Weighted clusters for the spin-1/2 Heisenberg model on the J₁–J₂ kagome lattice, J = (1, 0.5)

Spins 1/2 sit on the infinite J₁–J₂ kagome lattice. Its 2D cell has three sites (A1 to A3), and A2(1,−1) is A2 shifted by (1,−1) cells. Each cell's twelve bonds form two symmetry classes:
class 1, J₁ = 1: A1–A2, A1–A2(1,−1), A1–A3, A1–A3(0,−1), A2–A3, A2–A3(−1,0) (first neighbours, making a connected net)
class 2, J₂ = 0.5: A1–A2(1,0), A1–A2(0,−1), A1–A3(−1,0), A1–A3(1,−1), A2–A3(0,−1), A2–A3(−1,1) (second neighbours, making separate nets)
H = Σ J Sᵢ·Sⱼ counts each bond once, with ħ = 1. Bound the ground-state energy per site, e.

Bounds are rounded outwards (lower ones down, upper ones up), and a tiny safety margin can shift even round values. Unless stated otherwise, gaps and percentages come from the printed numbers.

Let c₁, c₂ be the means of ⟨S·S⟩ over each class. Then e = 2c₁ + c₂. Adding angular momenta shows 2c₁ + c₂ ≥ −3/4 on a triangle (A1, A3, A2(1,0)). Multiplying by 1 gives e ≥ −0.7500.

Any state bounds e from above. These repeat a unit along the given cell vectors, perhaps with commuting or disjoint gates on top, so that interval arithmetic can evaluate them on the infinite lattice.
optimized unit | repeated by | e ≤
three unentangled spins | (1,0) (0,1) | −0.375 + 10⁻⁶
three spins with 12 commuting gates exp(−iθSᶻSᶻ), one a bond, in local axes | (1,0) (0,1) | −0.4820
one 15-site cluster | (2,−3) (1,1) | −0.4694
one 15-site cluster joined by three 4-site gates | (2,−3) (1,1) | −0.4959

For Anderson's cluster bound, spread one cell's total couplings, 6 for c₁ and 3 for c₂, over the matching terms in a cluster, to make an operator W. Averaged over its symmetry copies, ⟨W⟩ = 3e in the ground state, so e ≥ λ/3 for its lowest eigenvalue λ. The weights can be tuned, and other terms added with weights that cancel over equivalent places, since neither changes that average. These are six of 50 clusters tried with tuned weights, each the best trade-off of bound and simplicity in its size range, except V, picked as a weaker contrast:
I, A1 with four of its eight neighbours: A1, A2, A3, A3(0,−1), A2(1,−1)
II, a triangle with five of its 13 neighbours: A1, A3, A2(1,0), A3(1,−1), A1(1,0), A2(1,−1), A2, A1(0,1)
III, A1 with its eight neighbours and two further sites: A1, A2, A3, A3(0,−1), A2(1,−1), A1(1,0), A1(−1,0), A2(1,0), A2(0,−1), A3(−1,0), A3(1,−1)
IV, a class-1 triangle with ten of its twelve neighbours: A1, A2, A3, A1(0,1), A3(0,−1), A2(1,0), A2(1,−1), A1(1,0), A3(1,−1), A3(−1,0), A1(−1,1), A2(0,1), A2(0,−1)
V, A1 with its eight neighbours and four further sites: A1, A2, A3, A3(0,−1), A2(1,−1), A2(1,0), A2(0,−1), A3(−1,0), A3(1,−1), A1(0,1), A1(0,−1), A1(1,−1), A1(−1,1)
VI, A1 with its eight neighbours and six further sites: A1, A2, A3, A3(0,−1), A2(1,−1), A1(1,0), A1(−1,0), A2(1,0), A2(0,−1), A3(−1,0), A3(1,−1), A1(0,1), A1(0,−1), A1(1,−1), A1(−1,1)

The table has certified lower bounds on e, with the number of free weights in brackets. The gap is from a row's best bound to the best trial state's energy, relative to that energy's magnitude, 0.4959.
cluster | sites | bonds by class | equal weights | tuned weights | added pair terms | added four-site terms | gap | seconds
I | 5 | 6+2 | −0.8577 | −0.7501 (1) | none free | none free | 51% | <0.1
II | 8 | 10+7 | −0.7217 | −0.6256 (8) | −0.6165 (11) | −0.6068 (61) | 22% | 0.3
III | 11 | 14+12 | −0.6665 | −0.5844 (6) | −0.5798 (9) | −0.5742 (56) | 16% | 4
IV | 13 | 17+14 | −0.6755 | −0.5746 (15) | −0.5617 (33) | not run | 13% | 5
V | 13 | 18+12 | −0.6533 | −0.5795 (7) | −0.5704 (14) | not run | 15% | 1
VI | 15 | 22+16 | −0.6416 | −0.5662 (9) | −0.5588 (21) | not run | 13% | 12
On VI, tuned weights close 52% of the gap from −0.6416 and added pair terms 5.1%.

Number the sites of VI from 1 to 15. Each row's terms share its weight evenly.
for | terms | equal weight | mean in a ground state of that W | tuned weight
c₁ | 1–2, 1–3, 1–4, 1–5 | 12/11 | −0.219 | 2.39
c₁ | 2–3, 4–5 | 6/11 | −0.140 | 0.93
c₁ | 2–10, 3–8, 4–9, 5–11 | 12/11 | −0.010 | 1.1
c₁ | 2–15, 3–12, 4–13, 5–14 | 12/11 | −0.160 | 0.98
c₁ | 6–8, 6–11, 7–9, 7–10 | 12/11 | −0.332 | 0.29
c₁ | 8–12, 9–13, 10–15, 11–14 | 12/11 | −0.486 | 0.31
c₂ | 1–8, 1–9, 1–10, 1–11 | 0.75 | −0.197 | 0.99
c₂ | 2–4, 3–5 | 0.375 | −0.135 | 0.64
c₂ | 2–7, 3–6, 4–7, 5–6 | 0.75 | −0.202 | 0.64
c₂ | 2–12, 3–15, 4–14, 5–13 | 0.75 | −0.258 | 0.67
c₂ | 8–11, 9–10 | 0.375 | 0.032 | 0.06
Equal weights let c₁ be −0.486 on 8–12 but −0.010 on the equivalent 2–10. Tuning gives these two terms the weights 0.078 and 0.28, and both means become −0.202 in a mixture of the tuned W's lowest states. For total Sᶻ = 1/2, 3/2, 5/2, 7/2, 9/2, W's lowest levels are −1.6991, −1.6983, −1.6173, −1.4712, −1.2086, and no other sector goes below the least of them. With these rounded weights, interval Cholesky factorization proves W ≥ −1.6992, so e ≥ −0.5664. The table's −0.5662 comes from a separate certificate, with the weights tuned to seven decimals.

That optimum still tells apart operators that the lattice makes equivalent. Added terms equalize the sets (a), (b) and (c) in turn, each the best of up to four tried, using eight of the twelve further free weights.
set | added terms | mean just before its turn | weight
(a) | S·S on 1–12, 1–13, 1–14, 1–15 | 0.201 | −0.294
(a) | S·S on 2–5, 3–4 | 0.191 | −0.026
(a) | S·S on 2–8, 3–10, 4–11, 5–9 | 0.214 | 0.08
(a) | S·S on 6–12, 6–14, 7–13, 7–15 | 0.236 | 0.24
(b) | S·S on 2–6, 3–7, 4–6, 5–7 | −0.081 | 0.145
(b) | S·S on 2–11, 3–9, 4–8, 5–10 | −0.094 | 0.128
(b) | S·S on 2–13, 3–14, 4–15, 5–12 | −0.092 | 0.017
(b) | S·S on 8–14, 9–15, 10–13, 11–12 | −0.140 | −0.153
(b) | S·S on 8–15, 9–14, 10–12, 11–13 | −0.118 | −0.137
(c) | S·S on 2–14, 3–13, 4–12, 5–15 | −0.110 | 0.116
(c) | S·S on 8–10, 9–11 | −0.145 | −0.116
The eleven earlier weights are now 2.469, 1.055, 1.084, 1.049, 0.124, 0.219, 0.992, 0.704, 0.684, 0.647, −0.027. With this rounding, W ≥ −1.6767, so e ≥ −0.5589, a gain of 0.0075. With unrounded weights, the three steps bring 66%, 25% and 9% of the gain. The table's −0.5588 comes from a separate certificate, with all 21 free weights tuned to seven decimals.

The best lower bound is the table's entry for VI with added pair terms, whose certificate isn't printed. So −0.5588 ≤ e ≤ −0.4959, which is 0.1209 to 0.1838 below the unentangled state's −0.375. Diagonalizing 18 sites with periods (2,−2) (1,2) gives an uncertified −0.5502.
uncertified mean | optimum of cluster VI | best trial state | difference × coefficient in e
c₁ | −0.1988 | −0.1891 | 0.0194
c₂ | −0.1611 | −0.1177 | 0.0434
The last column adds up to 0.0628, which differs from cluster VI's gap of 0.0629 owing to rounding.

Retuning cluster IV, without added terms, at other values of J₂ gives these bounds, beside its uncertified means:
J₂ | e ≥ | c₁ | c₂
−0.1 | −0.4929 | −0.23 | 0.15
0.1 | −0.4734 | −0.23 | −0.07
0.3 | −0.5159 | −0.22 | −0.13
0.7 | −0.6440 | −0.19 | −0.18
0.9 | −0.7192 | −0.19 | −0.19
1.3 | −0.8793 | −0.17 | −0.21
Used as a trial state at another J₂, the original ground state has energy e + (2c₂)(J₂ − 0.5), which can't be below that row's bound. Since e ≤ −0.4959, J₂ = 1.3 gives c₂ ≥ (−0.8793 + 0.4959)/1.6 ≥ −0.240 and J₂ = 0.1 gives c₂ ≤ (−0.4734 + 0.4959)/(−0.8) ≤ −0.028.